The magnetization curve of the spin-(½, 3/2) XXZ chain with single-ion anisotropy

Each cell n ∈ ℤ has spins aₙ and bₙ of lengths ½ and 3/2 (ħ = 1), and

H = H₀ − h Sᶻ_total, with H₀ = Σₙ [aˣₙbˣₙ + aʸₙbʸₙ + bˣₙaˣₙ₊₁ + bʸₙaʸₙ₊₁ + 2 (aᶻₙbᶻₙ + bᶻₙaᶻₙ₊₁) + 0.5 (bᶻₙ)²].

Bound M, the ground state's Sᶻ per cell, for h ≥ 0.

Bounds on energies, M and h are rounded outwards (lower ones down, upper ones up). Widths come from the printed bounds.

Let e(h) be the ground-state energy per cell. At h = 5.4, the translates of

K = aˣ₁bˣ₁ + aʸ₁bʸ₁ + bˣ₁aˣ₂ + bʸ₁aʸ₂ + 1.5 aᶻ₁bᶻ₁ + 0.5 aᶻ₂bᶻ₂ + 2 bᶻ₁aᶻ₂ + 0.5 (bᶻ₁)² − 2.25 aᶻ₁ − 3.15 aᶻ₂ − 5.25 bᶻ₁ − 0.15 bᶻ₂

add up to H. The lowest sectors of K begin at −7.311 for total Sᶻ = 0 (14 states), −7.263 for 1 (12), −7.602 for 2 (8) and −7.569 for 3 (4). So e(5.4) ≥ −7.602.

Below, L ≤ e comes in the same way from clusters of up to seven spins, with the best added operator that cancels between translates. These are separate certificates, which are not printed, and L(5.4) = −7.56884 improves on the bound from K. A matrix-product state with ⟨H₀⟩ ≤ ε and magnetization m (both rounded safely) gives e ≤ U = ε − hm, rounded up. Reversing all spins shows that M ≥ 0 for h > 0. A ground state at h is a trial state at h′, so (h′ − h)M ≤ U(h) − L(h′), and the best h′ on each side gives the last column. A cluster certificate proves M = 2 for h > 6.792.

h | ε | m | U | L | proved M
0 | −2.16878 | 1 | −2.16878 | −2.16885 | within ±1.01
0.6 | −2.16878 | 1 | −2.76878 | −2.76884 | 0.99988 to 1.00002
1.2 | −2.16878 | 1 | −3.36878 | −3.36884 | 0.99994 to 1.00002
1.8 | −2.16878 | 1 | −3.96878 | −3.96884 | 0.99996 to 1.00002
2.4 | −2.16878 | 1 | −4.56878 | −4.56884 | 0.99997 to 1.00002
3 | −2.16878 | 1 | −5.16878 | −5.16884 | 0.99997 to 1.00003
3.6 | −2.16878 | 1 | −5.76878 | −5.76884 | 0.99998 to 1.00004
4.2 | −2.16878 | 1 | −6.36878 | −6.36884 | 0.99998 to 1.00005
4.8 | −2.16878 | 1 | −6.96878 | −6.96884 | 0.99998 to 1.00010
5.4 | −2.16878 | 1 | −7.56878 | −7.56884 | 0.99 to 1.12
6 | −0.3376 | 1.3143 | −8.2234 | −8.237 | 1.09 to 1.51
6.6 | 1.9514 | 1.6769 | −9.1161 | −9.1258 | 1.46 to 1.94
7.2 | 4.125 | 2 | −10.275 | −10.275 | 2

The trial energy −2.16878 − h exceeds L(0) by at most 0.00007 and L(5.4) by at most 0.00006, so 1 − 0.00007/h ≤ M ≤ 1 + 0.00006/(5.4 − h) in between. For 1.35 ≤ h ≤ 4.05, this keeps M within 0.99994 to 1.00005, where 1 is 1/2 of saturation. The trial state at h = 0 has, averaged over n, ⟨aᶻₙ⟩ = −0.442, ⟨bᶻₙ⟩ = 1.442, ⟨aˣₙbˣₙ + aʸₙbʸₙ⟩ = −0.287, ⟨bˣₙaˣₙ₊₁ + bʸₙaʸₙ₊₁⟩ = −0.287, ⟨aᶻₙbᶻₙ⟩ = −0.666, ⟨bᶻₙaᶻₙ₊₁⟩ = −0.666 and ⟨(bᶻₙ)²⟩ = 2.138.

At h = 3, the rows 0 and 5.4 give (−2.16885 + 5.16878)/3 ≤ M ≤ (−5.16878 + 7.56884)/2.4. That interval depends on the cluster (a run of sites in the order a₁, b₁, a₂, …) as follows. The row a₁…b₂ beats the −7.602 of K on the same cluster, because K has only simple weights and no other added operator.

best of up to three clusters of each length, by the sum of both L | L(0) | L(5.4) | M(3) | width, as a part of saturation | time
b₁a₂b₂ | −2.187 | −7.895 | 0.99 to 1.14 | 7.5% | 0.1 s
a₁…b₂ | −2.182 | −7.582 | 0.9955 to 1.0056 | 0.51% | 0.2 s
b₁…b₃ | −2.1707 | −7.5745 | 0.9993 to 1.0024 | 0.16% | 0.6 s
a₁…b₃ | −2.16949 | −7.56949 | 0.99976 to 1.00030 | 0.027% | 1 s
first table (up to 7 spins) | −2.16885 | −7.56884 | 0.99997 to 1.00003 | 0.0030% | 9 s

The rounded table can't prove an exactly flat plateau, but it limits how wide one can be. A state of magnetization M has ⟨H₀⟩ ≥ L + hM for every row of the first table. To be a ground state it must lie at or below every trial energy, which is possible only between the fields listed here for chosen values of M.

M | ⟨H₀⟩ ≥ | lowest h | highest h
0 | −2.16885 | 0 | (−2.16878 + 2.16885)/1 ≤ 0.01
1 | −2.16884 | 0 | (−0.3376 + 2.16884)/(1.3143 − 1) ≤ 5.83